A gap by homotopy, when a simple bound is too crude: two C–H σ bonds and one unpaired electron of the radical cation of trimethylamine

C₃H₉N⁺, the radical cation of trimethylamine (SMILES CN(C)C, with its heavy atoms numbered from the left). Bond lengths in Å: C1–H5, C3–H10 1.10. We keep 5 electrons in 5 localized ROHF/6-31G* orbitals of the doublet, and freeze the other 28. Filled in the mean field: 1 = σ(C1–H5), 2 = σ(C3–H10). Half filled: 3 = p(N). Empty: 4 = σ*(C1–H5), 5 = σ*(C3–H10).
H = Σ h_pq E_pq + ½ Σ (pq|rs) (E_pq E_rs − δ_qr E_ps), where E_pq = a†_p↑ a_q↑ + a†_p↓ a_q↓. It is defined by these rounded integrals, in millihartree, with h_pq = h_qp and (pq|rs) = (qp|rs) = (rs|pq). Any others are small, and are set to zero.
h11 = −2207, h22 = −2207, h33 = −1848, h44 = −1308, h55 = −1300, h12 = 13, h13 = 28, h14 = −86, h15 = −1, h23 = −28, h24 = −4, h25 = −64, h34 = 9, h35 = −8, h45 = −14
(11|11) = 679, (11|22) = 174, (11|33) = 293, (11|44) = 628, (11|55) = 169, (22|22) = 679, (22|33) = 293, (22|44) = 173, (22|55) = 628, (33|33) = 597, (33|44) = 283, (33|55) = 283, (44|44) = 633, (44|55) = 168, (55|55) = 633
(12|12) = 1, (13|13) = 20, (14|14) = 152, (23|23) = 20, (25|25) = 152, (34|34) = 11, (35|35) = 11
(11|12) = 7, (11|13) = 60, (11|14) = 9, (11|15) = −3, (11|23) = 20, (11|24) = −4, (11|25) = 10, (11|34) = −23, (11|35) = −12, (11|45) = −3, (22|12) = 2, (22|13) = −19, (22|14) = 21, (22|23) = −60, (22|24) = 6, (22|25) = 9, (22|34) = 11, (22|35) = 23, (33|12) = −8, (33|13) = −52, (33|14) = 30, (33|15) = 5, (33|23) = 52, (33|24) = 5, (33|25) = 30, (33|34) = 37, (33|35) = −37, (33|45) = −4, (44|12) = 7, (44|13) = 56, (44|14) = −13, (44|15) = −3, (44|23) = 18, (44|24) = −4, (44|25) = 9, (44|34) = −27, (44|35) = −11, (44|45) = −2, (55|12) = 2, (55|13) = −18, (55|14) = 19, (55|15) = −1, (55|23) = −56, (55|24) = 5, (55|25) = −13, (55|34) = 11, (55|35) = 27
(12|13) = 3, (12|14) = −2, (12|23) = −2, (12|25) = −1, (12|34) = −2, (12|35) = 1, (13|14) = −14, (13|15) = −1, (13|23) = −6, (13|24) = −2, (13|25) = −3, (13|34) = −11, (13|35) = 4, (14|23) = 2, (14|24) = 3, (14|34) = 27, (14|35) = −2, (14|45) = −2, (15|23) = 1, (15|25) = 2, (15|34) = 1, (15|35) = −1, (23|25) = 14, (23|34) = 4, (23|35) = −11, (24|25) = 1, (24|34) = 2, (25|34) = 3, (25|35) = −27, (25|45) = 1, (34|35) = −3, (34|45) = −1

The aim is a proved window on the lowest doublet level, starting from an operator below H whose levels can be written down. The exact low levels and their states were computed first, by diagonalization. No proof relies on them, but they were used to pose the problem, and help to choose where to start, which bounds to try or keep and when to stop. A ket such as |2ud0u⟩ is the normalized, spin-adapted configuration with those occupations n1, n2, …, where u and d are single electrons that raise and lower the running spin by ½ (Condon–Shortley phases, creators in orbital order). Numbers are shown rounded, so 0.00 need not be exactly zero, and bounds are rounded outwards. Any number whose inputs aren't all shown comes from unrounded values, and a list of the lowest or largest may stop within a tie.

Setting up
E₁ ≤ E₂ ≤ … are the levels of H on the 75 doublet configurations of 5 electrons.
Measure energies from ⟨22u00|H|22u00⟩ = 2h11 + 2h22 + h33 + (11|11) + (22|22) + 4(11|22) + 2(11|33) + 2(22|33) − 2(12|12) − (13|13) − (23|23) = −2·2207 − 2·2207 − 1848 + 679 + 679 + 4·174 + 2·293 + 2·293 − 2 − 20 − 20 = −7492. The mean field of |22u00⟩, F_pq = h_pq + Σ_r n_r [(pq|rr) − ½(pr|rq)], has F11 = −898, F22 = −898, F33 = −417.5, F44 = 419.5, F55 = 419.5, F12 = 17, F13 = 26, F23 = −25, F34 = 17.5, F35 = −17.5 and F45 = −23.5, with the rest at most 1 in size.
The lowest diagonal energies:
  |22u00⟩ at 0
  ⟨2u200|H|2u200⟩ = F33 − F22 + ½(33|33) − (22|33) + ½(23|23) = −417.5 + 898 + ½·597 − 293 + ½·20 = 496 (σ(C3–H10) → p(N))
  ⟨u2200|H|u2200⟩ = F33 − F11 + ½(33|33) − (11|33) + ½(13|13) = −417.5 + 898 + ½·597 − 293 + ½·20 = 496 (σ(C1–H5) → p(N))
  ⟨2ud0u|H|2ud0u⟩ = F55 − F22 − (22|55) + 1.5(23|23) + ½(25|25) = 419.5 + 898 − 628 + 1.5·20 + ½·152 = 795.5 (σ(C3–H10) → σ*(C3–H10))
  |u2du0⟩ at 795.5

A trial state for E₁
Let ψ be the normalized lowest state in a trial space of selected configurations, with the mean μ (an upper bound), the residual r = (H − μ)ψ and the variance σ² = |r|². Select |22u00⟩. Then μ = 0.0 and σ² = 48600. Adding a configuration f, with residual r and Δ = H_ff − μ, should lower μ by the second-order gain √(Δ²/4 + r²) − Δ/2 ≈ r²/Δ. Each addition cancels its share of σ², but brings new residuals.
Candidates to add:
  |2u002⟩: r = 27, Δ = 1710, gain 0.43, share 1.5%
  |20u02⟩ (σ(C3–H10)² → σ*(C3–H10)²): r = 152, Δ = 1739, gain 13, share 48%
  |u2020⟩: r = −27, Δ = 1710, gain 0.43, share 1.5%
  |02u20⟩ (σ(C1–H5)² → σ*(C1–H5)²): r = 152, Δ = 1739, gain 13, share 48%
Add |20u02⟩ and |02u20⟩, the best two of these for μ. Then μ = −26.18 and σ² = 4210. If the first level is E and the second is at least β > μ, then ⟨(H − E)(H − β)⟩ ≥ 0 gives Temple's bound E ≥ μ − σ²/(β − μ), whose last term is the loss.

Dropping every square
For any occupations ν, put ρ_pp = n_p − ν_p and, for p < q, ρ_pq = E_pq + E_qp. With a and b running over these pairs, H = c + Σ u_a ρ_a + W, where W = ½ Σ (a|b) ρ_a ρ_b and u_pq = h_pq + Σ_r [ν_r (pq|rr) − ½(pr|rq)]. Any part of W with a positive definite matrix is a sum of squares and can be dropped, as in Onsager's argument.
Take ν from |22u00⟩, so that u_pq = F_pq + ½ Σ_r (ν_r − 1)(pr|rq):
  u11 = −898 + ½(679 + 1 − 152) = −634
  u22 = −898 + ½(1 + 679 − 152) = −634
  u33 = −417.5 + ½(20 + 20 − 11 − 11) = −408.5
  u44 = 419.5 + ½(152 − 633) = 179
  u55 = 419.5 + ½(152 − 633) = 179
  u12 = 19, u13 = 42, u14 = 11.5, u15 = −0.5, u23 = −41, u24 = 2.5, u25 = 11.5, u34 = 24, u35 = −24, u45 = −22
There W has the mean ½ Σ (pq|pq)⟨ρ_pq²⟩ = ½·20 + 152 + ½·20 + 152 + ½·11 + ½·11 = 335, so c = −335. The rounded matrix (a|b) is positive definite, by an exact check, once 1 is added to each (pq|pq) with p < q. As ρ_pq² ≤ 4, this shows that W ≥ −½·1·4·10 = −20. That leaves the one-electron operator 2589.5 + Σ u_pq E_pq. Rotating the orbitals to diagonalize u turns its diagonal into −666.4, −615.2, −397.2, 157.2 and 203.1. The lowest fillings in this sector:
  22100, one doublet: 2589.5 − 2·666.4 − 2·615.2 − 397.2 = −370.9
  21200, one doublet: −370.9 + 615.2 − 397.2 = −152.9
  12200, one doublet: −370.9 + 666.37 − 397.24 = −101.8
  22010, one doublet: −370.89 + 397.24 + 157.2 = 183.55
  22001, one doublet: −370.89 + 397.24 + 203.11 = 229.5
  21110, two doublets: −370.9 + 615.2 + 157.2 = 401.5
  21101, two doublets: −370.9 + 615.2 + 203.1 = 447.4
So E₁ ≥ −371, E₂ ≥ −153, E₅ ≥ 229 and E₆ ≥ 401. With β = −153, which isn't above μ, there's no bound yet.

Putting the squares back gradually
Call that one-electron operator B. As V = H − B ≥ 0, every level of H(s) = B + sV rises with s. So start from a level of B that is high enough, and raise s, so that the level below rises towards it. A lower bound on that level there holds for all larger s, which leaves one level fewer to follow (Goerisch's and Plum's homotopy).
The eigenvalues θ₁ ≤ θ₂ ≤ … of H in a trial space of selected configurations (Ritz values) bound the levels from above. Their unit vectors φ_k, with the largest coefficient positive, have residuals r_k = (H − θ_k)φ_k outside that space. Lehmann's bound is Temple's for m states at once. If level m + 1 is at least β > θ_m, then levels 1 to m are at least the eigenvalues, in order, of the matrix L_kl = θ_k δ_kl − r_k·r_l/√((β − θ_k)(β − θ_l)). For every s, select the 70 configurations with at most three electrons moved from |22u00⟩. Each bound is L's top eigenvalue. At each stage, scan all the remaining s up to 1, in steps of 0.02, and take the one with the highest bound plus 15s, which favours long steps. The rows show that s, up to two others near it and the one nearest the estimate. The homotopy was run from each of B's levels 3 to 8, in each of two trial spaces. The run below was picked, among those of at most four stages that raise s at least twice, for a wide gap at a low cost. A run with more stages reached β = 383 (computed).
At s = 0, θ₅ = 229 belongs to 0.67|2200u⟩ − 0.67|220u0⟩ + …, in which ⟨V⟩ = 595. So it should reach β = 401 near s = 172/595 = 0.29. From the scan:
  s = 0.28: θ₅ = 384.2, L55 = 384.2 − 1.13/16.8 = 384.1, level 5 ≥ 384
  s = 0.3: θ₅ = 394.1, L55 = 394.08 − 1.26/6.92 = 393.9, level 5 ≥ 393
  s = 0.32: θ₅ = 403.8, too far
Take s = 0.3, so E₅ ≥ 393.
At s = 0.3, θ₄ = 352 belongs to 0.64|220u0⟩ + 0.64|2200u⟩ + …, in which ⟨V⟩ = 521. So it should reach β = 393 near s = 0.3 + 41/521 = 0.38. From the scan:
  s = 0.34: θ₄ = 373.1, L44 = 373.1 − 1.20/19.9 = 373.0, level 4 ≥ 373
  s = 0.36: θ₄ = 383.2, L44 = 383.17 − 1.37/9.83 = 383.0, level 4 ≥ 383
  s = 0.38: θ₄ = 393.1, too far
Take s = 0.36, so E₄ ≥ 383.
At s = 0.36, θ₃ = 107 belongs to 0.70|2u200⟩ − 0.70|u2200⟩ + …, in which ⟨V⟩ = 577. So it should reach β = 383 near s = 0.36 + 276/577 = 0.84. From the scan:
  s = 0.78: θ₃ = 344.6, L33 = 344.6 − 39.0/38.4 = 343.6, level 3 ≥ 343
  s = 0.84: θ₃ = 377.3, L33 = 377.33 − 46.1/5.67 = 369.2, level 3 ≥ 369
  s = 0.86: θ₃ = 388.1, too far
Take s = 0.84, so E₃ ≥ 369.
At s = 0.84, θ₂ = 352 belongs to 0.69|u2200⟩ + 0.67|2u200⟩ + …, in which ⟨V⟩ = 562. So it should reach β = 369 near s = 0.84 + 17/562 = 0.87. From the scan:
  s = 0.84: θ₂ = 351.8, L22 = 351.75 − 13.8/17.25 = 350.95, level 2 ≥ 350
  s = 0.86: θ₂ = 363.0, L22 = 362.97 − 13.7/6.03 = 360.7, level 2 ≥ 360
  s = 0.88: θ₂ = 374.1, too far
Take s = 0.86, so E₂ ≥ 360.

Closing the window on E₁
With β = 360, E₁ ≥ −26.18 − 4210/386 = −37.1. From here, aim for a window of at most 2 on E₁.

Improving the trial state for E₁
The largest |r| are 33 on |u2020⟩, 33 on |2u002⟩ and 26 on |00u22⟩. Totals above each cut:
  above 30: two configurations, gain 1.3, share 53%
  above 20: three configurations, gain 1.5, share 69%
  above 10: seven configurations, gain 2.4, share 93%
  above 5: nine configurations, gain 2.4, share 95%
This step's goal is to bring the window on E₁ below 1.8. Of the cuts on |r| that were tried (30, 20 and 10), take the highest that meets the goal. Add all above 10, which takes the trial space from three to 10 configurations. Then μ = −28.54 and σ² = 382. So E₁ ≥ −28.54 − 382/389 = −29.53.

Result
So E₁ lies in [−29.53, −28.54], a window of 0.99. Diagonalization gives E₁ = −28.776 and E₂ = 439 (computed).

A second case: 6 electrons in a singlet, with the same Hamiltonian

The aim is a proved window on the lowest singlet level, starting from an operator below H whose levels can be written down. Again the exact levels and states were used to pose the problem, and help to choose where to start, which bounds to try or keep and when to stop.

Setting up
E₁ ≤ E₂ ≤ … are the levels of H on the 50 singlet configurations of 6 electrons.
Measure energies from ⟨22200|H|22200⟩ = 2h11 + 2h22 + 2h33 + (11|11) + (22|22) + (33|33) + 4(11|22) + 4(11|33) + 4(22|33) − 2(12|12) − 2(13|13) − 2(23|23) = −2·2207 − 2·2207 − 2·1848 + 679 + 679 + 597 + 4·174 + 4·293 + 4·293 − 2 − 2·20 − 2·20 = −7611. The mean field of |22200⟩ has F11 = −615, F22 = −615, F33 = −119, F44 = 697, F55 = 697, F12 = 12, F14 = 36, F25 = 36, F34 = 36, F35 = −36 and F45 = −26, with the rest at most 3 in size.
The lowest diagonal energies:
  |22200⟩ at 0
  ⟨22ud0|H|22ud0⟩ = F44 − F33 − (33|44) + 2(34|34) = 697 + 119 − 283 + 2·11 = 555 (p(N) → σ*(C1–H5))
  ⟨22u0d|H|22u0d⟩ = F55 − F33 − (33|55) + 2(35|35) = 697 + 119 − 283 + 2·11 = 555 (p(N) → σ*(C3–H10))
  ⟨2u20d|H|2u20d⟩ = F55 − F22 − (22|55) + 2(25|25) = 697 + 615 − 628 + 2·152 = 988 (σ(C3–H10) → σ*(C3–H10))

A trial state for E₁
Select |22200⟩. Then μ = 0.0 and σ² = 59900.
Candidates to add:
  |22ud0⟩: r = 51, Δ = 555, gain 4.6, share 4%
  |22u0d⟩: r = −51, Δ = 555, gain 4.6, share 4%
  |2u20d⟩: r = 51, Δ = 988, gain 2.6, share 4%
  |20202⟩ (σ(C3–H10)² → σ*(C3–H10)²): r = 152, Δ = 1728, gain 13, share 39%
  |u22d0⟩: r = 51, Δ = 988, gain 2.6, share 4%
  |02220⟩ (σ(C1–H5)² → σ*(C1–H5)²): r = 152, Δ = 1728, gain 13, share 39%
Add all but |2u20d⟩ and |u22d0⟩, the best four of these for μ. Then μ = −34.07 and σ² = 9640.

Dropping every square
Take ν from |22200⟩, so that u_pq = F_pq + ½ Σ_r (ν_r − 1)(pr|rq):
  u11 = −615 + ½(679 + 1 + 20 − 152) = −341
  u22 = −615 + ½(1 + 679 + 20 − 152) = −341
  u33 = −119 + ½(20 + 20 + 597 − 11 − 11) = 188.5
  u44 = 697 + ½(152 + 11 − 633) = 462
  u55 = 697 + ½(152 + 11 − 633) = 462
  u34 = 36 + ½(−14 + 37 + 27) = 61
  u35 = −36 + ½(−1 + 14 − 37 + 1 − 27) = −61
  u12 = 11, u13 = −10, u14 = 41.5, u15 = 4.5, u23 = 11, u24 = 7.5, u25 = 41.5, u45 = −26
There W has the mean ½ Σ (pq|pq)⟨ρ_pq²⟩ = 152 + 152 + 11 + 11 = 326, so c = −326. The rounded matrix (a|b) is positive definite, by an exact check, once 1 is added to each (pq|pq) with p < q. As ρ_pq² ≤ 4, this shows that W ≥ −½·1·4·10 = −20. That leaves the one-electron operator 641 + Σ u_pq E_pq. Rotating the orbitals to diagonalize u turns its diagonal into −354.1, −332.9, 166.5, 438.9 and 512.1. The lowest fillings in this sector:
  22200, one singlet: 641 − 2·354.14 − 2·332.94 + 2·166.5 = −400.2
  22110, one singlet: −400.17 − 166.5 + 438.94 = −127.7
  22101, one singlet: −400.17 − 166.5 + 512.15 = −54.5
  22020, one singlet: −400.2 − 2·166.5 + 2·438.94 = 144.7
  22011, one singlet: −400.2 − 2·166.5 + 438.94 + 512.15 = 217.9
  22002, one singlet: −400.2 − 2·166.5 + 2·512.15 = 291.1
  21210, one singlet: −400.2 + 332.94 + 438.94 = 371.7
So E₁ ≥ −401, E₂ ≥ −128, E₅ ≥ 217 and E₆ ≥ 291. With β = −128, which isn't above μ, there's no bound yet.

Putting the squares back gradually
For every s, select the 44 configurations with at most three electrons moved from |22200⟩. The homotopy was run from each of B's levels 3 to 8, in each of two trial spaces. The run below was picked, among those of at most four stages that raise s at least twice, for a wide gap at a low cost. A run with more stages reached β = 280 (computed).
At s = 0, θ₅ = 218 belongs to 0.68|22020⟩ − 0.68|22002⟩ + …, in which ⟨V⟩ = 1460. So it should reach β = 291 near s = 73/1460 = 0.05. From the scan:
  s = 0: θ₅ = 217.9, L55 = 217.94 − 18.4/73.1 = 217.7, level 5 ≥ 217
  s = 0.04: θ₅ = 276.7, L55 = 276.68 − 4.79/14.3 = 276.3, level 5 ≥ 276
  s = 0.06: θ₅ = 306.2, too far
Take s = 0.04, so E₅ ≥ 276.
At s = 0.04, θ₄ = 198 belongs to 0.74|220ud⟩ + 0.47|22002⟩ + …, in which ⟨V⟩ = 1324. So it should reach β = 276 near s = 0.04 + 78/1324 = 0.10. From the scan:
  s = 0.04: θ₄ = 198.3, L44 = 198.3 − 9.51/77.7 = 198.2, level 4 ≥ 198
  s = 0.08: θ₄ = 250.6, L44 = 250.6 − 42.3/25.4 = 248.9, level 4 ≥ 248
  s = 0.1: θ₄ = 276.2, too far
Take s = 0.08, so E₄ ≥ 248.
At s = 0.08, θ₃ = 3 belongs to 0.64|22ud0⟩ − 0.63|22u0d⟩ + …, in which ⟨V⟩ = 699. So it should reach β = 248 near s = 0.08 + 245/699 = 0.43. From the scan:
  s = 0.36: θ₃ = 187.3, L33 = 187.3 − 37.1/60.7 = 186.7, level 3 ≥ 186
  s = 0.44: θ₃ = 237.4, L33 = 237.355 − 38.5/10.6 = 233.7, level 3 ≥ 233
  s = 0.48: θ₃ = 262.1, too far
Take s = 0.44, so E₃ ≥ 233.
At s = 0.44, θ₂ = 170 belongs to 0.71|22u0d⟩ + 0.70|22ud0⟩ + …, in which ⟨V⟩ = 632. So it should reach β = 233 near s = 0.44 + 63/632 = 0.54. From the scan:
  s = 0.44: θ₂ = 169.6, L22 = 169.6 − 27.7/63.4 = 169.2, level 2 ≥ 169
  s = 0.52: θ₂ = 219.8, L22 = 219.8 − 19.6/13.2 = 218.3, level 2 ≥ 218
  s = 0.54: θ₂ = 232.2, L22 = 232.232 − 17.37/0.768 = 209.6, level 2 ≥ 209
Take s = 0.52, so E₂ ≥ 218.

Closing the window on E₁
With β = 218, E₁ ≥ −34.07 − 9640/252 = −72.4. From here, aim for a window of at most 10 on E₁.

Improving the trial state for E₁
The largest |r| are 48 on |u22d0⟩, 48 on |2u20d⟩ and 40 on |2ud02⟩. Totals above each cut:
  above 30: four configurations, gain 6.8, share 82%
  above 10: nine configurations, gain 7.4, share 97%
  above 5: 12 configurations, gain 7.4, share 98%
This step's goal is to bring the window on E₁ below 9.2. Of the cuts on |r| that were tried (30 and 10), take the highest that meets the goal. Add all above 30, which takes the trial space from five to nine configurations. Then μ = −40.6 and σ² = 2370. So E₁ ≥ −40.6 − 2370/259 = −49.8.

Result
So E₁ lies in [−49.8, −40.6], a window of 9.2. Diagonalization gives E₁ = −41.64 and E₂ = 510 (computed).